Rydberg blockade on an 8-site patch of the honeycomb lattice, at detuning Δ = 0

8 atoms sit on a triangular grid of spacing 1 (dots are empty):
   1   2
 3   .   4
   5   6
 7   .   8
A radius of 1.3 blockades 8 pairs: 1–2, 1–3, 2–4, 3–5, 4–6, 5–6, 5–7, 6–8. No such pair may be doubly excited. In units of half the Rabi frequency, H = −Σ σˣᵢ − Δk on the allowed configurations, where k counts excited atoms and Δ = 0. Bound the lowest energy E₀.

Bounds, including those on Hψ/ψ, ⟨k⟩ and the cliques' levels, are rounded outwards (lower ones down, upper ones up). Widths come from the printed bounds.

Keeping the blockade only inside the cliques {1,3}, {2,4}, {5,7}, {6,8} enlarges the space, which can only lower the energy. Each clique is then a superatom whose drive grows as √size, with lowest level −√2 > −1.415, so E₀ ≥ −4×1.415 = −5.66.

Off-diagonal elements are ≤ 0, so E₀ ≥ min Hψ/ψ for any ψ > 0 (Barta). The N(k) configurations with k excitations leave at most F(k) atoms free to be excited. Take ψ = 0.71ᵏ. Then Hψ/ψ (last column) is lowest for an excited set that leaves the most free:
k | N | such a set | its free atoms | F | −k/0.71 − 0.71F ≥
0 | 1 | {} | {1…8} | 8 | −5.68
1 | 8 | {7} | {1,2,3,4,6,8} | 6 | −5.67
2 | 20 | {3,7} | {2,4,6,8} | 4 | −5.66
3 | 18 | {1,4,8} | {5,7} | 2 | −5.65
4 | 5 | {1,4,5,8} | {} | 0 | −5.64
So this ψ gives E₀ ≥ −5.68. From above, ψ = 0.7ᵏ weights the rows by N×0.49ᵏ ≈ 1, 3.92, 4.80, 2.12, 0.288. The unrounded weights give ⟨k⟩ ≥ 1.734, so E₀ ≤ −(2/0.7)⟨k⟩ ≤ −4.95.

Now let ψ be any function of k. Barta gives E₀ ≥ −5.66 if every ratio r(k) = ψ(k+1)/ψ(k) has F(k)r(k) ≤ 5.66 − k/r(k−1). Rounding each down:
  r(0) = 5.66/8 → 0.707
  r(1) = (5.66 − 1/0.707)/6 → 0.707
  r(2) = (5.66 − 2/0.707)/4 → 0.707
  r(3) = (5.66 − 3/0.707)/2 → 0.708
and finally 5.66 − 4/0.708 ≈ 0.010 ≥ 0. This is a tridiagonal eigenproblem with squared off-diagonals (k+1)F(k) = 8, 12, 12, 8. Rayleigh's upper bound replaces F(k) by its mean (k+1)N(k+1)/N(k), giving 8, 2²×20/8 ≈ 10.0, 3²×18/20 ≈ 8.10, 4²×5/18 ≈ 4.44.

Barta's and Rayleigh's bounds, each optimized separately, with parameters counted after symmetry and widths relative to the 5.0699 that driving provably gains:
  ψ(k), from the two tridiagonal eigenvalues (4 parameters): [−5.6569, −4.9675], 14%
  a factor per excited atom (4 parameters): [−5.6569, −5.0511], 12%
  × a function of k (7 parameters): [−5.3965, −5.0544], 6.7%
  × a factor per free atom (10 parameters): [−5.1355, −5.0689], 1.3%
  × pair factors at distance 2 in the blockade graph (13 parameters): [−5.1161, −5.0691], 0.93%
  eigenvector (all 52 configurations): [−5.0700, −5.0699]

Elsewhere ψ(k) gives [−1.80, −1.72] at Δ = −4, [−10.93, −9.99] at Δ = 2 and [−80.40, −80.22] at Δ = 20. For large Δ the ends approach −4Δ − 8/Δ and −4Δ − 4.44/Δ.